The Hartree–Fock weight in AlCN, from energy moments

AlCN is linear, in the order Al–C–N along z. It has Al–C = 2.03 Å and C–N = 1.17 Å. Ĥ is the Coulomb Hamiltonian of 8 electrons (18 more are frozen) in 9 orbitals: 8σ² 2π⁴ 9σ² of Hartree–Fock (RHF) in cc-pVDZ, and the lowest 5 of the 6 virtual combinations closest to the STO-3G space. Its rounded integrals define a finite-basis problem, not the continuum one. Energies are in mEh, with totals counted from E(RHF) = −334.228 Eh. The Fock levels are 8σ −543 (75% on N), 2π −458 (53% on N), 9σ −342 (87% on Al), 3π 134 (89% on Al), 4π 353 (51% on C) and 10σ 375 (75% on Al). Percentages are uncertified weights of orbitals on atoms and, below, of vectors in excitations i → a of the RHF determinant (only the largest are listed).

ψ is the lowest of 1386 ¹A₁ states (in C₂v), with energy E₀. Bound w = |⟨Φ|ψ⟩|², for the RHF determinant Φ, from its Lanczos coefficients a_k (diagonal) and b_k, which encode its energy moments, and a sharp floor under the second level. Bounds are rounded outwards. Widths are taken from the printed bounds; other table entries, intermediate steps and diagnostics use unrounded values.

As exceptions, (V/D)², the share of the variance and the share of the slack come from the printed numbers.

The second ¹A₁ level (72% 2π → 3π), rounded down, is β = 252. A verified Cholesky factorization of Ĥ − β plus a rank-one term proves that only ψ lies below it (this step needs the whole matrix, and is not timed below). So w is Φ's whole weight below 252. These are the heaviest excitations in ψ, each with the norm V and mean energy D of its part of ĤΦ, and the first-order weight (V/D)² (all uncertified):
excitation | coupling V | energy D | (V/D)² | weight in ψ
2π² → 4π² | 278 | 1343 | 0.043 | 0.039
9σ² → 3π² | 78 | 491 | 0.025 | 0.021
2π² → 3π 4π | 145 | 1175 | 0.015 | 0.015
9σ² → 3π 4π | 40 | 802 | 0.0025 | 0.0031
2π² → 3π² | 52 | 1245 | 0.0017 | 0.0022

Their V² make up 90% of the variance, b₁² = 346.72². With a₁ = 0, Cantelli's inequality gives w ≥ 252²/(252² + 346.72²) ≈ 0.345. Next, a₂ = 1280.05, so the Ritz values are 640.025 ∓ √(640.025² + 346.72²) = −87.88 and 1367.93. As E₀ is below the first, averaging (Ĥ − 1367.93)² in Φ gives w ≤ (346.72² + 1367.93²)/1455.81² ≈ 0.940 (Gauss). For the other side, the pivots of the Lanczos matrix minus β start from d₁ = −252, with d₂ = 1280.05 − 252 + 346.72²/252 = 1505.1. Closing the chain with a* = β + b₂²/d₂ = 252 + 501.23²/1505.1 = 418.9 makes β an eigenvalue, with the levels −127, 252 and 1573.9 (Gauss–Radau) and the lowest eigenvector (1, −0.3662, 0.3362). No spectrum with these moments has less weight below β (Chebyshev–Markov–Stieltjes), so w ≥ 1/(1 + 0.3662² + 0.3362²) ≈ 0.801.

Repeating this for 10 steps (15 ms to find a_k and b_k), the lowest levels also enclose E₀ (Lehmann, Ritz). The last column uses the uncertified w = 0.90735:
k | a_k | b_k | d_k | a* | E₀ ≥ | E₀ ≤ | w ≥ | w ≤ | width/(1 − w)
1 | 0 | 347 | −252 | −225 | −477.1 | 0 | 0.345 | 1 | 7.1
2 | 1280 | 501 | 1505 | 419 | −127.0 | −87.8 | 0.801 | 0.940 | 1.5
3 | 1707 | 903 | 1288 | 885 | −106.2 | −97.1 | 0.879 | 0.923 | 0.47
4 | 2286 | 1380 | 1402 | 1612 | −102.9 | −99.5 | 0.894 | 0.915 | 0.23
5 | 3165 | 1308 | 1554 | 1354 | −101.8 | −100.5 | 0.9017 | 0.9099 | 0.089
6 | 3356 | 1525 | 2003 | 1414 | −101.27 | −100.87 | 0.9050 | 0.9083 | 0.036
7 | 4706 | 2608 | 3292 | 2318 | −101.10 | −100.93 | 0.9063 | 0.9078 | 0.016
8 | 4911 | 2344 | 2593 | 2371 | −101.040 | −100.969 | 0.90685 | 0.90756 | 0.0077
9 | 5630 | 2303 | 3259 | 1880 | −101.011 | −100.983 | 0.90714 | 0.90744 | 0.0032
10 | 4245 | 1941 | 2365 | 1844 | −101.000 | −100.989 | 0.90726 | 0.90739 | 0.0014

At k = 3, 64% of the slack is in the lower bound, whose spectrum puts 0.063 at 252. The true second level has no weight, and the heaviest excited levels have 0.0097 at 380 (43% 9σ² → 3π²), 0.012 at 455 (37% 9σ² → 3π²) and 0.0049 at 1271 (18% 8σ 2π → 3π 10σ), uncertified. Lowering β to 76 or −30 would leave w ≥ 0.791 or 0.462. Knowing E₀ = −100.99 would give Eckart's w ≥ 252/352.99 ≈ 0.713, and Gordon's w ≤ 1/(1 + (100.99/346.72)²) ≈ 0.922, and then [0.888, 0.912] at k = 2, [0.9027, 0.9085] at k = 3 and [0.9055, 0.9077] at k = 4.

Varying Al–C, with new orbitals each time:
Al–C | b₁ | a₂ | b₂ | β | w ≥ (Cantelli) | w at k = 2 | w later | heaviest excitation
1.80 Å | 349 | 1298 | 515 | 244 | 0.327 | [0.792, 0.941] | [0.9033, 0.9078] at k = 6 | 2.7% 2π² → 4π²
2.03 Å | 347 | 1280 | 501 | 252 | 0.345 | [0.801, 0.940] | [0.9050, 0.9083] at k = 6 | 3.9% 2π² → 4π²
2.40 Å | 345 | 1259 | 497 | 248 | 0.340 | [0.797, 0.939] | [0.9059, 0.9077] at k = 6 | 4.9% 2π² → 4π²
2.70 Å | 344 | 1250 | 501 | 229 | 0.306 | [0.781, 0.938] | [0.9037, 0.9076] at k = 5 | 5.1% 2π² → 4π²
3.20 Å | 338 | 1268 | 494 | 176 | 0.212 | [0.744, 0.942] | [0.9120, 0.9153] at k = 5 | 5.1% 2π² → 4π²